Pairing of 24 active neutrons in the orbits above ²⁰⁸Pb: quasi-spin bounds

Above a frozen core, the model keeps five levels (g9/2, i11/2, j15/2, d5/2, s1/2) at ε = 0, 0.8, 1.4, 1.6, 2 MeV, with room for Ω = 5, 6, 8, 3, 1 time-reversed pairs. All 24 neutrons are paired (seniority 0). With p_j pairs in level j, and S₊ = Σ S_j₊ creating a pair in any state,
H = 1.6 p₂ + 2.8 p₃ + 3.2 p₄ + 4 p₅ − G S₊S₋, G = 0.25 MeV.
Bound the lowest energy E in this sector.

Bounds are rounded outwards (lower ones down, upper ones up), and the terms that go into them to the safe side. Gaps come from the printed numbers, unless stated otherwise.

The levels are quasi-spins 5/2, 3, 4, 3/2, 1/2, with S_j₊S_j₋ = p_j(Ω_j − p_j + 1). The Fermi sea p = (5, 6, 1, 0, 0) gives E ≤ 12.4 − 0.25·(5·1 + 6·1 + 1·8) = 7.65. The total quasi-spin is ≤ 23/2, so its Casimir gives S₊S₋ ≤ 12·12 = 144 and E ≥ 12.4 − 0.25·144 = −23.6. The state φ that attains 144 fills each level to 12/23, and has energy (12/23)·45.6 − 36 ≤ −12.20.

Cauchy–Schwarz. With weights w = 0.21, 0.26, 0.32, 0.13, 0.08 of sum 1, S₊S₋ ≤ Σ S_j₊S_j₋/w_j, so H ≥ Σ f_j(p_j) with convex f_j:
f₁ = −(0.25/0.21) p(6 − p), increments −5.95, −3.57, −1.19, 1.19, 3.57
f₂ = 1.6 p − (0.25/0.26) p(7 − p), increments −4.17, −2.25, −0.32, 1.60, 3.52, 5.45
f₃ = 2.8 p − (0.25/0.32) p(9 − p), increments −3.45, −1.89, −0.33, 1.24, 2.80, 4.36, 5.93, 7.49
f₄ = 3.2 p − (0.25/0.13) p(4 − p), increments −2.57, 1.28, 5.12
f₅ = 4 p − (0.25/0.08) p(2 − p), increments 0.88
The 12 smallest increments end at 1.19 (next: 1.24) and give p = (4, 3, 3, 1, 1), so E ≥ −9.524 − 6.739 − 5.663 − 2.57 + 0.875 ≥ −23.63.

Schur complement. The state φ draws 12 of 23 places without replacement, so its energy variance is (12·11/22)·[124.8/23 − (45.6/23)²] ≤ 8.973. Orthogonal to φ the quasi-spin is ≤ 21/2, so S₊S₋ ≤ 11·11 and H ≥ 12.4 − 0.25·121 = −17.85. With φ's energy rounded down, the lower root of (−12.209 − E)(−17.85 − E) = 8.973 gives E ≥ −19.15.

Two-level pieces. Write H as a sum of four pieces, each with one step of the spectrum and a share of G, so that E is at least the sum of their minima. With q pairs above level k, a piece is tridiagonal in q, for two quasi-spins that Perron–Frobenius makes maximal.
k | piece | quasi-spins | q | lowest ≥
1 | 1.6 q − 0.1075 S₊S₋ | 5/2, 9 | 7 to 12 | −1.453
2 | 1.2 q − 0.105 S₊S₋ | 11/2, 6 | 1 to 12 | −8.500
3 | 0.4 q − 0.025 S₊S₋ | 19/2, 2 | 0 to 4 | −2.996
4 | 0.8 q − 0.0125 S₊S₋ | 11, 1/2 | 0 to 1 | −1.676
Piece 1 has diagonal (1.6325, 2.48, 3.7575, 5.465, 7.6025, 10.17) and off-diagonal −0.1075·(√440, √720, √810, √704, √420). Shifted by 1.453, its pivots are 3.09, 2.29, 1.57, 0.953, 0.518, 2.2 > 0.
Piece 3 has diagonal (−2.4, −2.175, −1.85, −1.425, −0.9) and off-diagonal −0.025·(√384, √594, √600, √396). Shifted by 2.996, its pivots are 0.596, 0.418, 0.259, 0.120, 0.040 > 0.
Piece 4 has diagonal (−1.65, −0.8625) and off-diagonal −0.0125·(√132). Shifted by 1.676, its pivots are 0.0260, 0.020 > 0.
Summing all four, E ≥ −14.63.

Barta. No off-diagonal element of H is positive, so E is at least the least local energy Hψ/ψ of any ψ > 0. With the amplitude Π x_j^p_j on each placement of the 12 pairs, Hψ/ψ = Σ 2ε_j p_j − G[12 + (Σ p_j/x_j)(Σ (Ω_j − p_j) x_j)]. For x = 1, 0.814, 0.647, 0.603, 0.527, the five lowest of the 292 fillings p and the highest are
(0, 0, 8, 3, 1): 36 − 0.25·(12 + 19.238·9.884) ≥ −14.54
(5, 0, 7, 0, 0): 19.6 − 0.25·(12 + 15.82·7.867) ≥ −14.52
(5, 0, 4, 3, 0): 20.8 − 0.25·(12 + 16.158·7.999) ≥ −14.52
(5, 0, 3, 3, 1): 22 − 0.25·(12 + 16.51·8.119) ≥ −14.52
(5, 0, 6, 1, 0): 20 − 0.25·(12 + 15.932·7.911) ≥ −14.51
(0, 6, 6, 0, 0): 26.4 − 0.25·(12 + 16.645·8.63) ≥ −12.52
So E ≥ −14.54.

The projected BCS state (S₁₊ + 0.76 S₂₊ + 0.61 S₃₊ + 0.57 S₄₊ + 0.5 S₅₊)¹²|0⟩/12! has a squared norm of about 564, the t¹² coefficient of (1 + t)⁵ (1 + 0.5776 t)⁶ (1 + 0.3721 t)⁸ (1 + 0.3249 t)³ (1 + 0.25 t). It has ⟨p⟩ ≈ 3.47, 3.37, 3.58, 1.24, 0.348 and, from unrounded values, Σ 2ε_j⟨p_j⟩ ≤ 20.74812 and ⟨S₊S₋⟩ ≥ 137.95097, so E ≤ 20.74812 − 0.25·137.95097 ≤ −13.7396. Barta's least and greatest local energies Hψ/ψ for a converged ψ > 0 (292 components, 20 ms) give −13.7407 ≤ E ≤ −13.7406, with ⟨p⟩ ≈ 3.46, 3.36, 3.59, 1.24, 0.345. That upper bound is a gain of 21.3906 MeV on the sea, of which this projected state misses 0.0047%.

The column G = 0.25 gives the gap from each lower bound above to −13.7406, as a share of that gain. The other two use their own gains, and retuned, unrounded bounds.
method | G = 0.0625 | G = 0.25 | G = 1 | time
Casimir | 397% | 46% | 9.7% | <1 ms
Cauchy–Schwarz | 158% | 46% | 36% | 70 ms
Schur | 359% | 25% | 0.30% | <1 ms
two-level pieces | 72% | 4.2% | 0.22% | 70 ms
Barta | 66% | 3.7% | 0.20% | 30 ms